BHe⁶⁺ at a bond length of 0.6: from a local energy fitted at a few configurations to a proof

An electron moves around two fixed nuclei on the z axis: A, of charge 5, at z = −0.3, and B, of charge 2, at z = 0.3. The boron nucleus is A, not B. The electron's distances are a from A and b from B. E is the ground-state energy. In atomic units, without the constant Coulomb energy between A and B,
  H = −∇²/2 + V, with V = −5/a − 2/b.
A large variational calculation gives E ≈ −15.9301 (computed), and the continuum starts at 0. The task is to prove a lower bound without a basis set.

Use the prolate spheroidal coordinates λ = 5(a + b)/3 and μ = 5(a − b)/3, and let p = λ² − μ², so that λ ≥ 1, −1 ≤ μ ≤ 1 and V = 10μ/p − 70λ/(3p). The lowest state is unique and has no nodes, so it is a function of λ and μ. With Δ = ∇²,
  |∇λ|² = 100(λ² − 1)/(9p), |∇μ|² = 100(1 − μ²)/(9p), ∇λ·∇μ = 0, Δλ = 200λ/(9p), Δμ = −200μ/(9p).

The local energy of φ = exp(−S) is
  W = Hφ/φ = V + ΔS/2 − |∇S|²/2.
For any state ψ of this form, integration by parts gives ⟨ψ|H − W|ψ⟩ = ∫|∇ψ − ψ∇φ/φ|²/2 ≥ 0, so E ≥ inf W (Barta's inequality). Here S must be finite inside the region. It may have cusps, but no kink across a surface, which would add a delta function to W. It is easy to choose the coefficients that maximize the lowest W on a sample of configurations, but that proves nothing, since the optimum tends to push W down wherever it is not sampled. So minimize W numerically to find a counterexample, a simple configuration where W is lower, add it to the sample, and optimize again. The coefficients are rounded one at a time, optimizing the rest again. Rounding can lower W a little. The final bound is a round number just below inf W, and its gap to E comes from the printed numbers. Where W can diverge, the constraint is that its leading coefficient is not negative. Limits are for ε → 0⁺.

Take S = αλ + βμ + γ/(3 − μ) + δλ/(2 + λ), for which
  W = 10(10α − 21)λ/(9p) + 10(9 − 10β)μ/(9p) + 100δλ/(9p(2 + λ)) − 100δ(λ² − 1)/(9p(2 + λ)²) − 100δλ²/(9p(2 + λ)²) + 100δλ(λ² − 1)/(9p(2 + λ)³) − 100γμ/(9p(3 − μ)²) + 100γ(1 − μ²)/(9p(3 − μ)³) − 50(α + δ/(2 + λ) − δλ/(2 + λ)²)²(λ² − 1)/(9p) − 50(1 − μ²)(β + γ/(3 − μ)²)²/(9p).
The last two terms of S were picked by scanning about 40 simple ones, with constants sized from the variational wave function. That scan already optimized S over all configurations, and proved E ≥ −16.015 with
  S = 1.669λ + 1.814μ − 6.05/(3 − μ) − 0.42λ/(2 + λ).
Here the coefficients are found again from a sample, and the known optimum's gap to E sets how finely to round, and when to stop.

Begin with a sample of typical configurations, drawn at random from the variational wave function and moved to the nearest points of a coarse grid:
  λ = 1.25, μ = 0.5 (0.23 from B): W ≈ −18.413 + 10.582α − 4.2328β − 0.2709γ + 1.7263δ − (1.543α + 0.29217δ)² − (1.7817β + 0.28508γ)²
  λ = 1.25, μ = −1 (on the axis, 0.075 from A): W ≈ −69.6296 + 24.6914α + 19.7531β + 1.23457γ + 4.02794δ − (2.35702α + 0.4463δ)²
  λ = 2, μ = −0.5 (0.45 from A): W ≈ −13.78 + 5.926α + 1.481β + 0.1728γ + 0.463δ − (2.108α + 0.2635δ)² − (1.054β + 0.08605γ)²
  λ = 1.1, μ = −0.5 (0.18 from A): W ≈ −31.944 + 12.731α + 5.787β + 0.67487γ + 2.4865δ − (1.1024α + 0.22943δ)² − (2.0833β + 0.17007γ)²
  λ = 1.5, μ = −1 (on the axis, 0.15 from A): W ≈ −36 + 13.333α + 8.8889β + 0.55556γ + 1.6586δ − (2.357α + 0.38482δ)²

Round 1. The best coefficients for the sample are about δ = −0.43, γ = −5.76, β = 1.791 and α = 1.6649, and the lowest W in it is then −15.928.
A counterexample is λ = 1, μ = 0.9 (between A and B, 0.030 from B), where
  W ≈ −75.439 + 58.48α − 52.632β − 10.735γ + 12.995δ − (2.357β + 0.53447γ)².
With these coefficients that is −17.40. Add it to the sample.

Round 2. The best coefficients for the sample are about δ = −0.43, γ = −5.93, β = 1.801 and α = 1.6654, and the lowest W in it is then −15.936.
A counterexample is λ = 1, μ = 0.8 (between A and B, 0.060 from B), where
  W ≈ −42.593 + 30.864α − 24.691β − 4.058γ + 6.8587δ − (2.357β + 0.48699γ)².
With these coefficients that is −16.388. Add it to the sample.

Round 3. The best coefficients for the sample are about δ = −0.43, γ = −6.05, β = 1.8076 and α = 1.666, and the lowest W in it is then −15.942.
A counterexample is λ = 1, μ = ε − 1 (at A), where
  εW → 50α/9 + 50β/9 + 25γ/72 + 100δ/81 − 50/3.
With these coefficients that is −0.00045, so W → −∞. Add it to the sample.

Round 4. The best coefficients for the sample are about δ = −0.42, γ = −6.05, β = 1.808 and α = 1.664, and the lowest W in it is then −15.941.
A counterexample is λ = 1, μ = −0.9 (between A and B, 0.030 from A), where
  W ≈ −170.1754 + 58.47953α + 52.63158β + 3.647639γ + 12.99545δ − (2.357023β + 0.1549653γ)².
With these coefficients that is −16.283. Add it to the sample.

Round 5. The best coefficients for the sample are about δ = −0.36, γ = −6.05, β = 1.8114 and α = 1.6544, and the lowest W in it is then −15.943.
A counterexample is λ = 1, μ = −0.8 (between A and B, 0.060 from A), where
  W ≈ −87.037 + 30.8642α + 24.6914β + 1.91242γ + 6.85871δ − (2.35702β + 0.163229γ)².
With these coefficients that is −16.060. Add it to the sample.

Round 6. The best coefficients for the sample are about δ = −0.31, γ = −6.04, β = 1.8134 and α = 1.6464, and the lowest W in it is then −15.946.
A counterexample is λ = 1.2, μ = 0.8 (0.12 from B), where
  W ≈ −25 + 16.6667α − 11.1111β − 1.82611γ + 2.88222δ − (1.74801α + 0.341409δ)² − (1.58114β + 0.326682γ)².
With these coefficients that is −16.057. Add it to the sample.

Round 7. The best coefficients for the sample are about δ = −0.3, γ = −6.12, β = 1.819 and α = 1.645, and the lowest W in it is then −15.950.
A counterexample is λ = 1.3, μ = −0.8 (0.15 from A), where
  W ≈ −36.5079 + 13.7566α + 8.46561β + 0.655687γ + 2.12011δ − (1.91071α + 0.35091δ)² − (1.38013β + 0.0955769γ)².
With these coefficients that is −16.064. Add it to the sample.

Round 8. The best coefficients for the sample are about δ = −0.42, γ = −6.13, β = 1.827 and α = 1.6678, and the lowest W in it is then −15.993.
A counterexample is λ = 1, μ = −0.7 (between A and B, 0.090 from A), where
  W ≈ −59.4771 + 21.7865α + 15.2505β + 1.33335γ + 4.84144δ − (2.35702β + 0.172171γ)².
With these coefficients that is −16.054. Add it to the sample.

Round 9. The best coefficients for the sample are about δ = −0.38, γ = −6.15, β = 1.831 and α = 1.6617, and the lowest W in it is then −16.000.
A counterexample is λ = 1.3, μ = −0.6 (0.21 from A), where
  W ≈ −27.318 + 10.86α + 5.0125β + 0.50137γ + 1.6738δ − (1.6977α + 0.31179δ)² − (1.635β + 0.12616γ)².
With these coefficients that is −16.036. Add it to the sample.

Round 10. The best coefficients for the sample are about δ = −0.42, γ = −6.06, β = 1.8167 and α = 1.67, and the lowest W in it is then −16.001.
A counterexample is λ = 2, μ = 0.8 (0.36 from B), where
  W ≈ −11.508 + 6.6138α − 2.6455β − 0.43479γ + 0.5167δ − (2.2272α + 0.2784δ)² − (0.77152β + 0.1594γ)².
With these coefficients that is −16.019. Add it to the sample.

Round 11. The best coefficients for the sample are about δ = −0.42, γ = −6.1, β = 1.819 and α = 1.67, and the lowest W in it is then −16.003.
A counterexample is λ = 2, μ = −0.7 (0.39 from A), where
  W ≈ −15.2896 + 6.33112α + 2.21589β + 0.193734γ + 0.494619δ − (2.17907α + 0.272384δ)² − (0.898453β + 0.0656284γ)².
With these coefficients that is −16.021. Add it to the sample.

Round 12. The best coefficients for the sample are about δ = −0.404, γ = −6.07, β = 1.818 and α = 1.666, and the lowest W in it is then −16.007.
A counterexample is λ = 1.4, μ = −0.7 (0.21 from A), where
  W ≈ −26.98 + 10.58α + 5.291β + 0.4626γ + 1.462δ − (1.905α + 0.3295δ)² − (1.388β + 0.1014γ)².
With these coefficients that is −16.019. Add it to the sample.

Round 13. The best coefficients for the sample are about δ = −0.42, γ = −6.03, β = 1.811 and α = 1.669, and the lowest W in it is then −16.011.
No configuration is much lower now. With S = 1.669λ + 1.811μ − 6.03/(3 − μ) − 0.42λ/(2 + λ), the inequality W ≥ −16.02, with its denominators cleared, was verified rigorously for all configurations by Bernstein subdivision. That proves E ≥ −16.02, which leaves a gap of 0.090 to the computed E. This bound is worse than the −16.015 that the scan had already proved. Without rounding, the lowest W in the sample could reach −16.009 (computed). So no coefficients can give more than about that, and the rest of the gap needs more terms.